Free energy of the Blume–Capel model on a two-dimensional net with coordination 3 and 5

The infinite net has sites A, B, C and D in each cell (x,y). The bonds are A–B(−1,0), A–C, A–C(0,−1), B–C, B–C(1,0), B–D, B–D(0,−1), C–D and their translates, where a bare letter means cell 0. Each site has a spin σ = +1, 0 or −1. The Boltzmann weight has a factor (4/3)^(σᵢσⱼ) for each bond and 5^(σᵢ²) for each site. Z sums these weights on a box of N sites with free boundaries. Bound p = lim (ln Z)/N, which is −βf per site.

Bounds are rounded outwards (lower ones down, upper ones up). Gaps and percentages come from the printed numbers.

Give the states +, 0, − independent probabilities (24/37, 3/37, 10/37) on A and D; (27/38, 3/38, 4/19) on B and C. By Gibbs–Bogoliubov, p is at least any state's entropy plus its mean log weight, here 0.8047 + 0.4088 ln(4/3) + 0.9200 ln 5, so p ≥ 2.4029.

Order the sites by y, then x, then letter, and write the weight as a product of one factor W per site, which depends on that site and on a few earlier ones, its shield. Summing over the last site turns its W into a number R(shield), and so on backwards, so each site multiplies Z by between min R and max R. Moving a positive factor from some sites in one W to their translates in another leaves p unchanged, and can make R more even. Each site is numbered 0, and its shield 1, 2, … is the first k of its list, but always includes those before the semicolon, with which it interacts.
A: B(−1,0), C(0,−1); D(0,−1), C(1,−1), D(−1,0), D(1,−1), C(2,−1)
B: D(0,−1); A, B(−1,0), C(1,−1), D(1,−1), D(−1,0), C(2,−1)
C: B, A, B(−1,0); D(−1,0), D(−2,0), C(−1,0), D(1,−1)
D: C, B; D(−1,0), D(1,−1), C(1,−1), C(2,−1), D(−2,0)
Shield states are listed up to reversing all spins.

With nothing moved, only the sites that interact with site 0 matter.
A: W = (4/3)^(σ₀σ₁ + σ₀σ₂) · 5^(σ₀²), so R(++) = 80/9 + 1 + 45/16 = 1829/144, R(+0) = R(0+) = 20/3 + 1 + 15/4 = 137/12, R(+−) = R(00) = 2×5 + 1 = 11.
B: W = (4/3)^(σ₀σ₁) · 5^(σ₀²), so R(+) = 20/3 + 1 + 15/4 = 137/12, R(0) = 2×5 + 1 = 11.
C: W = (4/3)^(σ₀σ₁ + σ₀σ₂ + σ₀σ₃) · 5^(σ₀²), so R(+++) = 11.85 + 1 + 2.11 = 14.96, R(++0) = R(+0+) = R(0++) = 8.89 + 1 + 2.81 = 12.70, R(+0−) = R(+−0) = R(0+−) = R(000) = 2×5.00 + 1 = 11.00, and otherwise R = 11.42.
D: W = (4/3)^(σ₀σ₁ + σ₀σ₂) · 5^(σ₀²), so R(++) = 80/9 + 1 + 45/16 = 1829/144, R(+0) = R(0+) = 20/3 + 1 + 15/4 = 137/12, R(+−) = R(00) = 2×5 + 1 = 11.
Hence, rounding outwards, 11 × 11 × 11.00 × 11 ≤ e^(4p) ≤ 1829/144 × 137/12 × 14.97 × 1829/144, and 2.397 ≤ p ≤ 2.557.

At k = 1, move factors from 1 of B to 0 of D; 2 of D to 0 of B; 1 of D to 0 of C and 1,2 of D to 0,1 of C.
A: W = (4/3)^(σ₀σ₁ + σ₀σ₂) · 5^(σ₀²), so R(++) = 80/9 + 1 + 45/16 = 1829/144, R(+0) = R(0+) = 20/3 + 1 + 15/4 = 137/12, R(+−) = R(00) = 2×5 + 1 = 11.
B: W = (4/3)^(σ₀σ₁) · 5^(σ₀²) · (21/22)^(σ₁²) · (23/22)^(σ₀²), so R(+) = 6.653 + 0.955 + 3.742 = 11.35, R(0) = 2×5.227 + 1 ≈ 11.45.
C: W = (4/3)^(σ₀σ₁ + σ₀σ₂ + σ₀σ₃) · 5^(σ₀²) · (23/22)^(σ₀²) · (13/12)^(σ₀σ₁), so R(+++) = 13.42 + 1 + 2.04 = 16.46, R(++0) = R(+0+) = 13.78, R(++−) = R(+00) = R(+−+) = 12.17, R(+0−) = R(+−0) = 11.49, R(+−−) = 11.68, R(0++) = 13.23, R(0+0) = R(00+) = 11.89, R(0+−) = R(000) = 2×5.227 + 1 ≈ 11.45.
D: W = (4/3)^(σ₀σ₁ + σ₀σ₂) · 5^(σ₀²) · (22/21)^(σ₀²) · (22/23)^(σ₁² + σ₂²) · (12/13)^(σ₁σ₂), so R(++) = 7.865 + 0.845 + 2.488 ≈ 11.20, R(+0) = R(0+) = 6.6805 + 0.9565 + 3.7578 ≈ 11.39, R(+−) = 2×5.19 + 0.99 = 11.37, R(00) = 2×5.24 + 1 = 11.48.
Hence, rounding outwards, 11 × 11.34 × 11.45 × 11.19 ≤ e^(4p) ≤ 1829/144 × 11.46 × 16.46 × 11.48, and 2.419 ≤ p ≤ 2.556.

At k = 3, move factors from 1 of C to 0 of B; 2 of D to 0 of B; 1 of D to 0 of C; 2,3 of C to 0,1 of A; 1,2 of C to 0,2 of B; 1,3 of C to 0,3 of B and 1,2 of D to 0,1 of C.
A: W = (4/3)^(σ₀σ₁ + σ₀σ₂) · 5^(σ₀²) · (14/13)^(σ₀σ₁), so R(+++) = R(++0) = R(++−) = 9.57 + 1 + 2.61 = 13.18, R(+0+) = R(+00) = R(+0−) = 7.18 + 1 + 3.48 = 11.66, R(+−+) = R(+−0) = R(+−−) = 5.385 + 1 + 4.643 ≈ 11.03, R(0++) = R(0+0) = R(0+−) = 6.67 + 1 + 3.75 = 11.42, R(00+) = R(000) = 2×5.00 + 1 = 11.00.
B: W = (4/3)^(σ₀σ₁) · 5^(σ₀²) · (17/16)^(σ₀²) · (26/25)^(σ₀²) · (13/12)^(σ₀σ₂ + σ₀σ₃), so R(+++) = 8.65 + 1 + 3.53 = 13.18, R(++0) = R(+0+) = 12.81, R(++−) = R(+00) = R(+−+) = 12.51, R(+0−) = R(+−0) = 12.29, R(+−−) = 12.14, R(0++) = 12.19, R(0+0) = R(00+) = 12.09, R(0+−) = R(000) = 2×5.525 + 1 = 12.05.
C: W = (4/3)^(σ₀σ₁ + σ₀σ₂ + σ₀σ₃) · 5^(σ₀²) · (16/17)^(σ₁²) · (26/25)^(σ₀²) · (13/14)^(−σ₀σ₁ + σ₂σ₃) · (12/13)^(σ₁σ₂ + σ₁σ₃), so R(+++) = 12.15, R(++0) = R(+0+) = 11.88, R(++−) = R(+−+) = 12.25, R(+00) = 7.03 + 0.94 + 3.41 = 11.38, R(+0−) = R(+−0) = 11.65, R(+−−) = 11.94, R(0++) = 12.23, R(0+0) = R(00+) = 11.83, R(0+−) = 2×5.60 + 1.08 = 12.28, R(000) = 11.40.
D: W = (4/3)^(σ₀σ₁ + σ₀σ₂) · 5^(σ₀²) · (25/26)^(σ₁² + σ₂²) · (13/14)^(σ₁σ₂), so R(+++) = R(++0) = R(++−) = 7.63 + 0.86 + 2.41 = 10.90, R(+−+) = R(+−0) = R(+−−) = 2×4.978 + 0.996 ≈ 10.95, R(00+) = R(000) = 2×5.00 + 1 = 11.00, and otherwise R = 10.98.
Hence, rounding outwards, 11.00 × 12.05 × 11.37 × 10.90 ≤ e^(4p) ≤ 13.19 × 13.18 × 12.28 × 11.00, and 2.426 ≤ p ≤ 2.517.

Next, arbitrary moved factors are optimized for each side separately, the lower one by a local search. The upper bound is then the Markov entropy decomposition, which replaces the entropy per site by that of a site given its shield. Gaps are relative to Δ = p − 2.1716, the gain over uniformly random states, which is 0.305 at the midpoint of the best bounds.
k | shield states | p ≥ | p ≤ | gap/Δ | time
1 | 26 | 2.436 | 2.525 | 29% | 0.2 s
2 | 29 | 2.443 | 2.517 | 24% | 0.2 s
3 | 56 | 2.453 | 2.498 | 15% | 0.3 s
4 | 164 | 2.468 | 2.485 | 5.6% | 0.5 s
5 | 488 | 2.4720 | 2.4803 | 2.7% | 1 s
6 | 1,460 | 2.4736 | 2.4786 | 1.6% | 8 s
7 | 4,376 | 2.4750 | 2.4772 | 0.72% | 14 s

The Bethe approximation, 2.4663, lies 2.9% of Δ below the best lower bound. At k = 5, the upper bound is 2.557 with nothing moved, 2.5444 with one-site factors, 2.4807 with pairs and 2.4803 with triples, as with all factors.

The local distribution that attains the k = 7 upper bound has, uncertified, ⟨σᵢσⱼ⟩ = 0.303 and ⟨σᵢ²⟩ = 0.924, against 0.204 and 0.920 in the product state. With the weight 5^(σᵢ²) changed to w^(σᵢ²), the bounds on p are these.
w | product state ≥ | k = 5 ≥ | k = 5 ≤
2 | 1.609 | 1.6673 | 1.6726
3 | 1.946 | 2.0120 | 2.0189
4 | 2.199 | 2.2681 | 2.2759
5 | 2.402 | 2.4720 | 2.4803
6 | 2.571 | 2.6412 | 2.6500
8 | 2.842 | 2.9124 | 2.9218
15 | 3.448 | 3.517 | 3.528